Bounds on the lowest ²Σ⁺ level of three electrons on charges 3/2, 3/2 and 1/2 (line, R = 2.5 bohr)

Three electrons move in the continuum around fixed point charges: X(1), X(2) and X(3) lie on a line in that order, with spacing R, where R = 2.5. In atomic units Ĥ = h₁ + h₂ + h₃ + 1/r₁₂ + 1/r₁₃ + 1/r₂₃, with h = −∇²/2 − (3/2)/r_X(1) − (3/2)/r_X(2) − (1/2)/r_X(3). Energies omit the Coulomb energy among the centres, (3/4)/2.5 + (9/4)/2.5 + (3/4)/5 = 1.35. The point group is C∞v, of whose rotations about the z axis only multiples of 45° are used to sort the states. In the sector ²Σ⁺ (totally symmetric), the levels are E₀ ≤ E₁ ≤ …, with each multiplet counted once. Enclose E₀.

Bounds are rounded outwards (lower ones and ρ down, upper ones up). Percentage gaps come from the printed numbers.

The simplest bound unites the centres. With the hydrogen-like g_A = −∇²/2 − 3.5/r_A, h = (3/7)g_X(1) + (3/7)g_X(2) + (1/7)g_X(3), so dropping the repulsion and filling each g's shells gives at least −13.78125 for doublets (1s² 2s). The states of h below −0.318 are counted by the eigenvalues above 1 of its Birman–Schwinger kernel. Expanding that in 1518 Sturmians, with a bound on the rest, shows that eigenvalue number 28 is at most 0.973, so there are only 27: 9×σ + 5×π + 3×δ + φ. Gaussian orbitals |i⟩ approximate those, and 2×π + 4×σ more allow for correlation. Bounds on their residuals prove h ≥ Σ eᵢ|i⟩⟨i| − 0.318(1 − P), where P projects on all 35. These are the main ones used below, with their radius about the centre of charge, their mean inverse distance from each kind of centre (which shows where they sit) and their e:

orbital | √⟨r²⟩ | ⟨1/r_X(1)⟩ | ⟨1/r_X(2)⟩ | ⟨1/r_X(3)⟩ | e
1σ | 1.47 | 0.76 | 1.14 | 0.32 | −1.9986
2σ | 1.90 | 1.19 | 0.83 | 0.28 | −1.7208
1π | 2.55 | 0.42 | 0.47 | 0.27 | −0.9374
3σ | 3.18 | 0.30 | 0.50 | 0.69 | −0.9117
4σ | 3.2 | 0.44 | 0.45 | 0.24 | −0.7631
1δ | 4.1 | 0.27 | 0.29 | 0.22 | −0.5464
1φ | 6.1 | 0.18 | 0.19 | 0.16 | −0.3458

Without repulsion a configuration has its bare energy, the sum of its e. Bazley's projection restores part of the repulsion: by Cauchy–Schwarz, 1/r₁₂ is at least the operator that is (Q r₁₂ Q)⁻¹ on a set Q of orbital pairs and 0 elsewhere. One use of it is to split Ĥ into pairs, as half the sum of hᵢ + hⱼ + 2/rᵢⱼ. Each term is then above −2.959 (³Σ⁺) as a triplet and −3.010 (¹Σ⁺) as a singlet. That gives (3/4)(−2.959 − 3.010) ≥ −4.477 for doublets, which have on average 3/2 pairs of each kind. With the three projected repulsions kept together, a state with an electron outside P is only known to lie above the other two electrons' bound plus that electron's −0.318. That is a ceiling on the bounds, at −3.437 − 0.318 = −3.755 for doublets. With all pairs in Q, the sectors with the lowest bounds are:

sector | lowest configuration | bare | configurations | E₀ ≥
²Σ⁺ | (1σ)² 2σ | −1.9986 − 1.9986 − 1.7208 = −5.7180 | 1687 | −4.153
²Π | (1σ)² 1π | −1.9986 − 1.9986 − 0.9374 = −4.9346 | 2364 | ceiling
²Δ | (1σ)² 1δ | −1.9986 − 1.9986 − 0.5464 = −4.5436 | 1758 | ceiling
²Φ | (1σ)² 1φ | −1.9986 − 1.9986 − 0.3458 = −4.3430 | 1204 | ceiling
²Σ⁻ | 1σ (1π)² | −1.9986 − 0.9374 − 0.9374 = −3.8734 | 959 | ceiling

The next bare energies in ²Σ⁺ are 1σ (2σ)² at −5.4402, (1σ)² 3σ at −4.9089 and (1σ)² 4σ at −4.7603. With Q limited to pairs of the lowest orbitals (25 s in all), the ceiling and the first two levels' bounds are:

orbitals | ²Σ⁺ ceiling | E₀ ≥ | E₁ ≥
2 | −3.786 | −4.380 | −4.265
4 | −3.784 | −4.377 | −4.265
5 | −3.777 | −4.227 | −4.222
7 | −3.773 | −4.211 | −3.987
13 | −3.772 | −4.207 | −3.984
18 | −3.770 | −4.201 | −3.972
27 | −3.769 | −4.198 | −3.968
31 | −3.760 | −4.180 | −3.948
35 | −3.755 | −4.153 | −3.917

For a normalized ψ of K symmetrized correlated Gaussians, λ = ⟨Ĥ⟩ is an upper bound and r = (Ĥ − λ)ψ is the residual. If λ < ρ ≤ E₁, then (Ĥ − E₀)(Ĥ − ρ) ≥ 0, which gives Temple's E₀ ≥ λ − ‖r‖²/(ρ − λ). Even with half its kinetic energy, h is certified to stay above −3.3. So with T the electrons' kinetic energy and any s > 0, Ĥ + c ≥ (T + s)/2 for c = 9.9 + s/2. Dividing the product by Ĥ + c discounts the residual's short wavelengths, and gives the weighted bound E₀ ≥ λ − μ(ρ + c)/(ρ − λ) for a certified μ ≥ 2⟨r|(T + s)⁻¹|r⟩. Both norms are rounded up far enough to cover the rounding of λ.

²Σ⁺ has ρ = −3.917, s = 2 and c = 10.9:

K | λ | ‖r‖² | μ | Temple's bound | weighted bound | seconds
4 | −3.979 | 3.08 | 0.131 | −53.7 | −18.734 | 0.2
8 | −4.041 | 2.72 | 0.0961 | −26.0 | −9.453 | 0.5
16 | −4.075 | 1.84 | 0.0399 | −15.8 | −5.839 | 1.1
32 | −4.092 | 1.24 | 0.0153 | −11.18 | −4.703 | 2.8
64 | −4.097 | 0.728 | 0.00517 | −8.15 | −4.298 | 8.9
128 | −4.0999 | 0.458 | 0.00135 | −6.61 | −4.1515 | 36
256 | −4.1004 | 0.213 | 0.000347 | −5.27 | −4.1137 | 110

In the last row ρ − λ = 0.1834, so the weighted bound subtracts 0.000347·6.983/0.1834 ≤ 0.0133.

Here are the lower bounds together. In brackets is each one's gap to the best upper bound, relative to the ionization energy (the ion's ground energy, from a separate trial function, less this level's upper bound: −3.423 + 4.100 = 0.677 for ²Σ⁺).

method | ²Σ⁺
united centres | −13.782 (1430%)
bare | −5.7180 (239%)
pairs | −4.477 (56%)
Bazley, 35 orbitals | −4.153 (7.8%)
Temple | −5.27 (173%)
weighted | −4.1137 (2.0%)
E₀ ∈ | [−4.1137, −4.1004]

The lowest doublet is ²Σ⁺, as the same methods give at least −3.755 in every other sector. The last trial functions have these means, which are not bounds (Σ runs over the electrons or their pairs, and equivalent centres are averaged):

state | kinetic energy | r₁₂ | Σ1/rᵢⱼ | Σ1/r_X(1) | Σ1/r_X(2) | Σ1/r_X(3)
²Σ⁺ | 2.660 | 2.69 | 1.421 | 2.450 | 2.678 | 0.981